N-representability conditions beyond T1 and T2: 6 electrons in 6 orbitals of [HC≡C···H···CN]⁻ with H1 1.06 Å from C2 and 2.35 Å from C5

The reacting complex [HC≡C···H···CN]⁻, with H1 1.06 Å from C2 and 2.35 Å from C5, in a straight line. It lies along z. Bond lengths in Å: C5–N 1.14. We keep 6 electrons in 6 localized RHF/6-31G orbitals, and freeze the other 22. Filled in the mean field: 1 = sp(C5), 2 = πx(C5–N), 3 = πy(C5–N). Empty: 4 = πx*(C5–N), 5 = πy*(C5–N), 6 = σ*(H1–C2).

H = Σ h_pq E_pq + ½ Σ (pq|rs)(E_pq E_rs − δ_qr E_ps), where E_pq = a_p†a_q + b_p†b_q, and a and b annihilate up and down electrons. Our bounds are for this finite model, defined by these rounded integrals, with h_pq = h_qp, (pq|rs) = (qp|rs) = (rs|pq) and all others zero. All energies are in millihartree.
h11 = −2310, h22 = −2379, h33 = −2379, h44 = −2081, h55 = −2081, h66 = −345, h16 = 193, h24 = −50, h35 = −50
(11|11) = 609, (11|22) = 381, (11|33) = 381, (11|44) = 459, (11|55) = 459, (11|66) = 277, (22|22) = 518, (22|33) = 475, (22|44) = 515, (22|55) = 478, (22|66) = 175, (33|33) = 518, (33|44) = 478, (33|55) = 515, (33|66) = 175, (44|44) = 553, (44|55) = 509, (44|66) = 197, (55|55) = 553, (55|66) = 197, (66|66) = 691
(12|12) = 28, (13|13) = 28, (14|14) = 59, (15|15) = 59, (16|16) = 18, (23|23) = 21, (24|24) = 150, (25|25) = 15, (26|26) = 1, (34|34) = 15, (35|35) = 150, (36|36) = 1, (45|45) = 22, (46|46) = 2, (56|56) = 2
(11|16) = −58, (11|24) = 116, (11|35) = 116, (22|16) = −36, (22|24) = −54, (22|35) = −46, (33|16) = −36, (33|24) = −46, (33|35) = −54, (44|16) = −47, (44|24) = −8, (44|35) = −9, (55|16) = −47, (55|24) = −9, (55|35) = −8, (66|16) = 42, (66|24) = 36, (66|35) = 36
(12|14) = 39, (12|26) = −4, (12|46) = −6, (13|15) = 39, (13|36) = −4, (13|56) = −6, (14|26) = −6, (14|46) = −10, (15|36) = −6, (15|56) = −10, (16|24) = −16, (16|35) = −16, (23|25) = −4, (23|34) = −4, (23|45) = 19, (24|35) = 120, (25|34) = 15, (25|45) = 1, (26|46) = 1, (34|45) = 1, (36|56) = 1

We want a narrow window on the energy E of the lowest singlet. What should we reach for if even the three-index conditions T1 and T2 aren't enough? The variational 2-RDM (two-electron reduced density matrix) lower bound, or bootstrap, is a semidefinite program. Its unknowns are the one- and two-body moments (expectation values), and it minimizes ⟨H⟩ under conditions that the true state meets. The moments that it finds, the minimizer, need not be those of any state. They can be taken real, and averaged over spin rotations and the changes of orbitals' signs that leave H unchanged. We start with the sum rules ⟨N⟩ = 6, ⟨E_pq N⟩ = 6⟨E_pq⟩ and ⟨S²⟩ = 0, and with ⟨O†O⟩ ≥ 0 for every O that removes two electrons (the P condition), adds two (Q) or moves one (G). Once we have added the three-index conditions, we set a target for the gap. At each step we try several further conditions, and keep the cheapest that meets the target, or else the cheapest that gains at least three quarters as much as the best.

For orbital 1, say, α1 = a1†a1, β1 = b1†b1, α1′ = 1 − α1, n1 = E11, m1 = 2 − n1, S1 is its spin, and z1 and s1 project on zero and single occupation. A configuration lists the number of electrons in each orbital. The upper bound comes from a trial state, here the lowest singlet eigenvector, at −7775.889. Its main configurations, with their weights rounded down, are 222000 94.0%, 211110 2.1%, 202200 1.5%, 220020 1.5%, 022200 0.22%, 022020 0.22%. Numbers are computed in floating point unless they are called proved. Proved bounds are rounded outwards. Unproved energies and gains can be off by 1 in their last digit, as we round them so that they add up. Working uses the printed numbers, an expectation value given without working uses the unrounded moments, and a 0 may be a small number rounded.

P, Q and G give −7779.727, which leaves a gap of 3.838. We show a few of the moments, rounded, in units of 10⁻⁴. We mostly pick ones that differ a lot from the trial state's, or that a test below depends on.
moment | meaning | trial state | minimizer
z1 | sp(C5) empty | 49 | 67
m1m2 | holes in sp(C5) times holes in πx(C5–N) | 8 | 123
n4n5 | electrons in πx*(C5–N) times electrons in πy*(C5–N) | 273 | 483
S1·S4 | spin correlation of sp(C5) and πx*(C5–N) | 1 | 5
E42² | a pair from πx(C5–N) to πx*(C5–N) | −2479 | −2602
E42E53 | electrons from πx(C5–N) to πx*(C5–N) and from πy(C5–N) to πy*(C5–N) | −2793 | −3011
E53E24 | electrons from πy(C5–N) to πy*(C5–N) and from πx*(C5–N) to πx(C5–N) | 694 | 788
Against the trial state, the minimizer changes the terms of H that move no electrons by +6.31. Among the others, it saves most on moving two electrons from πx(C5–N) and πy(C5–N) to πx*(C5–N) and πy*(C5–N) (−5.49), then a pair from πx(C5–N) to πx*(C5–N) (−1.84), then a pair from πy(C5–N) to πy*(C5–N) (−1.84).
With K = n4 + n5 + n6 electrons excited, ⟨K(K − 1)⟩/⟨K⟩ would be 1 for double excitations alone. It is 1.09 in the trial state and 1.40 in the minimizer, whose excitations come in larger bunches.

Erdahl's T1 condition is ⟨O†O + OO†⟩ ≥ 0 for any sum O of products of three annihilators. The three-body terms cancel. T2 is like T1, but for products of a creator followed by two annihilators. The negative eigenvalues of the whole T1 matrix, over spin orbitals, add up to −585 in those units, with most weight on products of the orbitals 145 (8%), 144 (8%), 155 (8%) and 244 (7%). Those of T2 add up to −4199, led by 1†23 (6%), 2†15 (6%), 3†14 (6%) and 2†14 (5%).

To find the numbered tests, we scan thousands of simple inequalities at the minimizer, and pick a few that it breaks, favouring short ones with a large estimated gain. For contrast, we sometimes add one that it meets.

(1) The spin of πx*(C5–N) can couple to sp(C5) only while that holds one electron, and S1·S4 is −¾ in a singlet and ¼ in a triplet. So S1·S4 ≤ ¼ s1.
⟨¼ s1 − S1·S4⟩ = ¼(2) − 5 = −4.5, which is impossible. The trial state gives 0.9.

(2) This tests the amplitude for moving two electrons from πy(C5–N) and πx*(C5–N) to πx(C5–N) and πy*(C5–N) with the T2 operators u = b2†a2a3, v = b4†a2a5 and w = b4†a3a4, writing (u,v) for ⟨u†v + vu†⟩.
(u,u) = ⟨α2β2′α3 + α2′β2α3′⟩ = ⟨β2′ − α2′β2′ + α2′α3′ − β2′α3′⟩ = 304 − 180 + 38 − 100 = 62
(v,v) = ⟨α2β4′α5 + α2′β4α5′⟩ = ⟨α5 + α2′β4 − α2′α5 − β4α5⟩ = 334 + 201 − 68 − 151 = 316
(w,w) = ⟨α3α4β4′ + α3′α4′β4⟩ = ⟨α4 − α3′α4 + α3′β4 − α4β4⟩ = 334 − 68 + 107 − 213 = 160
(u,v) = ⟨−a5†b2†b4a3⟩ = −158
(u,w) = ⟨a2†b4†b2a4⟩ = 99
(v,w) = ⟨a2†a5†a4a3⟩ = −236
For O = u + v + w, (O,O) = 62 + 316 + 160 + 2(−158) + 2(99) + 2(−236) = −52, which is impossible. The trial state gives 34.

T2′ extends T2 by letting each of its two squares add its own single annihilators, on any of the same orbitals, to O.
Adding all of T1, which costs 2695, leaves 2.163. Adding all of T2′ as well, which costs 30201, leaves 0.665.

Step 1. Together they give −7776.554, which leaves a gap of 0.665. We set a target of 0.05.
moment | meaning | trial state | minimizer
m2 | holes in πx(C5–N) | 555 | 571
m3 | holes in πy(C5–N) | 555 | 571
n4 | electrons in πx*(C5–N) | 604 | 620
E42² | a pair from πx(C5–N) to πx*(C5–N) | −2479 | −2503
E42E53 | electrons from πx(C5–N) to πx*(C5–N) and from πy(C5–N) to πy*(C5–N) | −2793 | −2855
Against the trial state, the minimizer changes the terms of H that move no electrons by +1.48. Among the others, it saves most on moving two electrons from πx(C5–N) and πy(C5–N) to πx*(C5–N) and πy*(C5–N) (−1.39).

(3) X = α1′ + α2′ + α3′ − α4 takes integer values, so X(X − 1) ≥ 0.
⟨½X(X − 1)⟩ = ⟨α4 + α1′α2′ + α1′α3′ − α1′α4 + α2′α3′ − α2′α4 − α3′α4⟩ = 310.24 + 1 + 1 − 25.97 + 46.47 − 275.32 − 57.24 = 0.18, so it holds. The trial state gives 0.289.

We can ask that a few orbitals have a positive reduced density matrix, with only the electron numbers and spins that the other orbitals can complete. Its higher moments are new unknowns, shared with any other condition on those orbitals. Three-positivity is ⟨O†O⟩ ≥ 0 for every O with terms of degree one and three, with the three-body moments as new unknowns.
A condition's cost is its number of Lagrange multipliers: one for an equation or inequality, and r(r + 1)/2 for each spin block with r rows, which makes 2034 for P, Q and G. Its least eigenvalue is that of its matrix at the current minimizer, in the moments' units, with a row for each distinct product of operators. Its gain is the rise in the bound when we add it and solve again. A density matrix has a row for each allowed state. Higher moments are chosen to make the least eigenvalue as large as possible, even where kept conditions share them.
To search for good orbitals for a type and size of condition, we find its least eigenvalue on up to 20 sets, and try those where it is lowest. Other candidates may just take the orbitals of a numbered test.
condition | cost | least eigenvalue | gain
density matrix of {1,2,6} | 105 | 0 | 0.000
density matrix of {1,2,4,5} | 860 | −0.01 | 0.001
density matrix of {1,3,4,5} | 860 | −0.01 | 0.001
density matrix of {2,3,4,5} | 860 | −0.24 | 0.327
density matrices of all triples | 2100 | 0 | 0.000
three-positivity on {2,3,4,5} | 5732 | −6.6 | 0.317
three-positivity on {1,2,3,4,5} | 21330 | −7.0 | 0.438
three-positivity on {2,3,4,5,6} | 21330 | −6.6 | 0.447
We keep three-positivity on {2,3,4,5,6}, and the gap falls to 0.218.

Step 2. The unit is now 10⁻⁵.
moment | meaning | trial state | minimizer
n6 | electrons in σ*(H1–C2) | 72 | 97
m2n5 | holes in πx(C5–N) times electrons in πy*(C5–N) | 2780 | 2869
S1·S6 | spin correlation of sp(C5) and σ*(H1–C2) | −23 | −41
E61E42 | electrons from sp(C5) to σ*(H1–C2) and from πx(C5–N) to πx*(C5–N) | 2593 | 3426
E61E53 | electrons from sp(C5) to σ*(H1–C2) and from πy(C5–N) to πy*(C5–N) | 2593 | 3426

The Brillouin conditions are ⟨[H, E_pq]⟩ = 0, which holds in any eigenstate.
condition | cost | least eigenvalue | gain
Brillouin conditions | 15 | – | 0.002
density matrix of {1,3,6} | 105 | 0.01 | 0.004
density matrix of {1,2,3,6} | 860 | 0 | 0.013
density matrix of {1,2,4,6} | 860 | −0.04 | 0.037
density matrix of {1,3,5,6} | 860 | −0.04 | 0.037
three-positivity on {1,2,4,6} | 5732 | −0.16 | 0.032
three-positivity on {1,2,3,4,5} | 21330 | −1.7 | 0.024
three-positivity on {1,2,4,5,6} | 21330 | −0.60 | 0.049
The last addition has cut the gain of three-positivity on {1,2,3,4,5} from 0.438 to 0.024. We keep the density matrix of {1,2,4,6}, and the gap falls to 0.181.

Step 3.
moment | meaning | trial state | minimizer
n6 | electrons in σ*(H1–C2) | 72 | 92
n4n5 | electrons in πx*(C5–N) times electrons in πy*(C5–N) | 2731 | 2799
S1·S6 | spin correlation of sp(C5) and σ*(H1–C2) | −23 | −36
E61E42 | electrons from sp(C5) to σ*(H1–C2) and from πx(C5–N) to πx*(C5–N) | 2593 | 3124
E61E53 | electrons from sp(C5) to σ*(H1–C2) and from πy(C5–N) to πy*(C5–N) | 2593 | 3365

condition | cost | least eigenvalue | gain
density matrix of {1,3,6} | 105 | 0.01 | 0.003
density matrix of {1,2,3,6} | 860 | 0 | 0.011
density matrix of {1,3,5,6} | 860 | −0.04 | 0.028
density matrix of {2,3,4,5} | 860 | −0.01 | 0.019
three-positivity on {1,3,5,6} | 5732 | −0.13 | 0.024
three-positivity on {1,2,3,4,5} | 21330 | −1.3 | 0.021
three-positivity on {1,2,4,5,6} | 21330 | −0.16 | 0.015
three-positivity on {1,3,4,5,6} | 21330 | −0.73 | 0.036
We keep the density matrix of {1,3,5,6}, and the gap falls to 0.153.

Step 4.
moment | meaning | trial state | minimizer
n6 | electrons in σ*(H1–C2) | 72 | 88
n4n5 | electrons in πx*(C5–N) times electrons in πy*(C5–N) | 2731 | 2788
S1·S6 | spin correlation of sp(C5) and σ*(H1–C2) | −23 | −34
E61E42 | electrons from sp(C5) to σ*(H1–C2) and from πx(C5–N) to πx*(C5–N) | 2593 | 3139
E61E53 | electrons from sp(C5) to σ*(H1–C2) and from πy(C5–N) to πy*(C5–N) | 2593 | 3139
Against the trial state, the minimizer changes the terms of H that move no electrons by +0.296. Among the others, it saves most on moving two electrons from sp(C5) and πx(C5–N) to πx*(C5–N) and σ*(H1–C2) (−0.137), then two electrons from sp(C5) and πy(C5–N) to πy*(C5–N) and σ*(H1–C2) (−0.137), then two electrons from πy(C5–N) and πx*(C5–N) to πx(C5–N) and πy*(C5–N) (−0.118).

condition | cost | least eigenvalue | gain
density matrix of {2,3,6} | 105 | 0.15 | 0.000
density matrix of {1,2,3,6} | 860 | 0 | 0.006
density matrix of {1,3,4,6} | 860 | 0 | 0.001
density matrix of {2,3,4,5} | 860 | −0.01 | 0.016
three-positivity on {1,2,3,6} | 5732 | 0.03 | 0.000
three-positivity on {1,2,3,4,5} | 21330 | −0.58 | 0.015
three-positivity on {1,3,4,5,6} | 21330 | −0.22 | 0.010
We keep the density matrix of {2,3,4,5}, and the gap falls to 0.137.

We stop here, at our limit of four steps.

These four additions cost 23910, and fall short of the target. Leaving out each addition in turn would lose 0.201, 0.025, 0.025 and 0.016. With our additions but without T2′, the gap would be 0.239.

For the conditions that we kept, the Lagrange multipliers write H as a constant plus terms with nonnegative expectation values (a sum-of-squares certificate, too long to print). Rounding them and the trial state, checking in exact arithmetic and rounding the result outwards proves −7776.026 ≤ E ≤ −7775.888.
Evaluating the certificate in the trial state shows where the remaining gap is, rounded so as to add up: 0.003 in all of T1, 0.039 in all of T2′, 0.077 in three-positivity on {2,3,4,5,6}, 0.008 in the density matrix of {1,2,4,6}, 0.008 in the density matrix of {1,3,5,6} and 0.002 in the density matrix of {2,3,4,5}. The other conditions have under 0.001 each.